TM gap above band 2 of a square photonic crystal of round rods, with plane group p4mm

Light in the plane of an infinite crystal obeys −∇²E = (2πν)² εE, for the field perpendicular to the plane, where ν is 1 over the vacuum wavelength. The cell is spanned by perpendicular vectors of length 1. With centres in fractional coordinates, ε = 12 in a disc of radius 0.12 centred at (0, 0); ε = 12 in a disc of radius 0.18 centred at (1/2, 1/2); and ε = 1 elsewhere. Bound max ν₂(k) and min ν₃(k) over the Brillouin zone.

Bounds, including that on |k|, are rounded outwards (lower ones down, upper ones up). So are the percentages that bound gap/midgap, which come from the printed bounds on ν.

Wave vectors are listed in the reciprocal basis, so exp(2πi G·r) is periodic for integers G = (h, j), and |G|² = h² + j². The discs fill f = π×0.12² ≈ 0.04524 and π×0.18² ≈ 0.1018 of the cell. So ε has mean 2.617 and Fourier coefficients 11 × Σ f F S, where F = 2J₁(x)/x at x = 2π|G| × radius, and S is the mean of exp(−2πi G·r) over the centres. These are the first few, with each entry calculated from unrounded values:

G | G² | x | F | S | coefficient
(1, 0) | 1 | 0.75, 1.13 | 0.931, 0.848 | 1, −1 | −0.487
(1, 1) | 2 | 1.07, 1.60 | 0.864, 0.713 | 1, 1 | 1.228
(2, 0) | 4 | 1.51, 2.26 | 0.741, 0.483 | 1, 1 | 0.910
(2, 1) | 5 | 1.69, 2.53 | 0.684, 0.387 | 1, −1 | −0.093
(2, 2) | 8 | 2.13, 3.20 | 0.530, 0.164 | 1, 1 | 0.447
(3, 0) | 9 | 2.26, 3.39 | 0.483, 0.107 | 1, −1 | 0.120
(3, 1) | 10 | 2.38, 3.58 | 0.439, 0.059 | 1, 1 | 0.284

Write [g] for a function's matrix in the kept plane waves. Ritz's method, with [ε], gives upper bounds. By Cauchy–Schwarz, multiplication by a positive g is at least the operator that is [1/g]⁻¹ on those waves and 0 on the rest. Apply that to g = c − ε, with a constant c > 12. The omitted waves then decouple and see ε = c. So replacing [ε] by c − [1/g]⁻¹ gives lower bounds, so long as each omitted wave has |k + G|² ≥ cν².

For example, at k = (1/2, 0) keep the two waves with |k + G|² = 0.25, the next having 1.25. The better standing wave puts 0.1470 + 0.0443 of its square in the discs, so its Ritz value is ν² ≈ 0.25/(0.1913×12 + 0.8087×1), and ν₁ ≤ 0.284. For ν = 0.234, c ≈ 22.83, and the replacement's larger eigenvalue is c − 1/(0.1913×0.092336 + 0.8087×0.045809) ≈ 4.552, at most |k|²/ν² ≈ 4.566. So ν₁ ≥ 0.234 there.

Symmetry and time reversal leave 1/8 of the zone, a triangle with corners Γ = (0, 0), X = (1/2, 0) and M = (1/2, 1/2). There |k| ≤ 0.7072, so c = (least omitted |G| − 0.7072)²/0.64², rounded down, serves up to ν = 0.64. Where a coarse search puts the edges:

waves | next G² | c | ν₂ at Γ | ν₃ at M | time
13 | 5 | 5.7 | ≤ 0.422, no lower bound | ≤ 0.572, no lower bound | 3 ms
45 | 16 | 26.4 | [0.386, 0.398] | [0.515, 0.536] | 9 ms
137 | 45 | 87.9 | [0.3950, 0.3968] | [0.5303, 0.5328] | 46 ms
349 | 113 | 240 | [0.39625, 0.39661] | [0.53190, 0.53245] | 0.3 s

With 349 waves, the symmetry points and corners have:

k | vacuum ν² | ν₂ | ν₃
Γ | 0, 1 (×4) | [0.396, 0.397] | [0.599, 0.600]
X | 1/4 (×2), 5/4 (×4) | [0.316, 0.317] | [0.580, 0.581]
M | 1/2 (×4) | [0.375, 0.376] | [0.531, 0.533]

The quadratic form is convex in k. So on a triangle, the top Ritz value in the centre's two lowest states is greatest at a corner, and bounds ν₂ from above. Five triangles give ν₂ ≤ 0.4059:

corners | its ν there
Γ, (1/4, 0), (1/8, 1/8) | 0.4059, 0.3851, 0.3908
(1/8, 1/8), (1/4, 0), (1/4, 1/4) | 0.3916, 0.3827, 0.3749
(1/4, 0), X, (1/4, 1/4) | 0.3791, 0.3357, 0.3904
(1/4, 1/4), X, (1/2, 1/4) | 0.4002, 0.3252, 0.3486
(1/4, 1/4), (1/2, 1/4), M | 0.3794, 0.3545, 0.4012

For ν₃, take the lower-bound form, replace it by its tangent in k at the centre, and add a large penalty, of rank two, on its own two lowest states there. The least eigenvalue is then at most ν₃², and concave in k, so it's least at a corner. Five triangles give ν₃ ≥ 0.5227:

corners | its ν there
Γ, X, (1/4, 1/4) | 0.5730, 0.5527, 0.5535
(1/4, 1/4), X, (1/2, 1/4) | 0.5432, 0.5713, 0.5545
(1/4, 1/4), (1/2, 1/4), (3/8, 3/8) | 0.5590, 0.5487, 0.5373
(3/8, 3/8), (1/2, 1/4), (1/2, 3/8) | 0.5335, 0.5548, 0.5384
(3/8, 3/8), (1/2, 3/8), M | 0.5381, 0.5374, 0.5227

Now bisect the worst cell repeatedly, each half keeping its parent's bound if that is better.

triangles | max ν₂ ≤ | min ν₃ ≥ | gap/midgap ≥ | time
1 + 1 | 0.4553 | 0.4403 | not proved | 0.1 s
5 + 5 | 0.4059 | 0.5227 | 25.1% | 0.7 s
20 + 20 | 0.3967 | 0.5319 | 29.1% | 2.4 s

So 0.3967 < ν < 0.5319 has no TM mode. Conversely ν₂ ≥ 0.39625 at Γ and ν₃ ≤ 0.53245 at M, which encloses both edges and limits the ratio to 29.4%. Before rounding, the cutoff's uncertainty in those two levels makes up nearly all of the enclosures' combined width. Those two Ritz states hold 91% and 65% of their electric energy where ε = 12.

TE modes fill this gap: band 1 runs from 0 at Γ to above 0.536 at M.

With 145 waves and other sizes:

radius | max ν₂ | min ν₃
0.105, 0.165 | [0.418, 0.422] | [0.564, 0.569]
0.115, 0.175 | [0.401, 0.405] | [0.540, 0.545]
0.125, 0.185 | [0.387, 0.390] | [0.517, 0.522]
0.135, 0.195 | [0.374, 0.377] | [0.495, 0.499]

Raising ε anywhere lowers every frequency, so 0.422 < ν < 0.495 stays free of TM modes even if each radius errs independently by up to 0.015.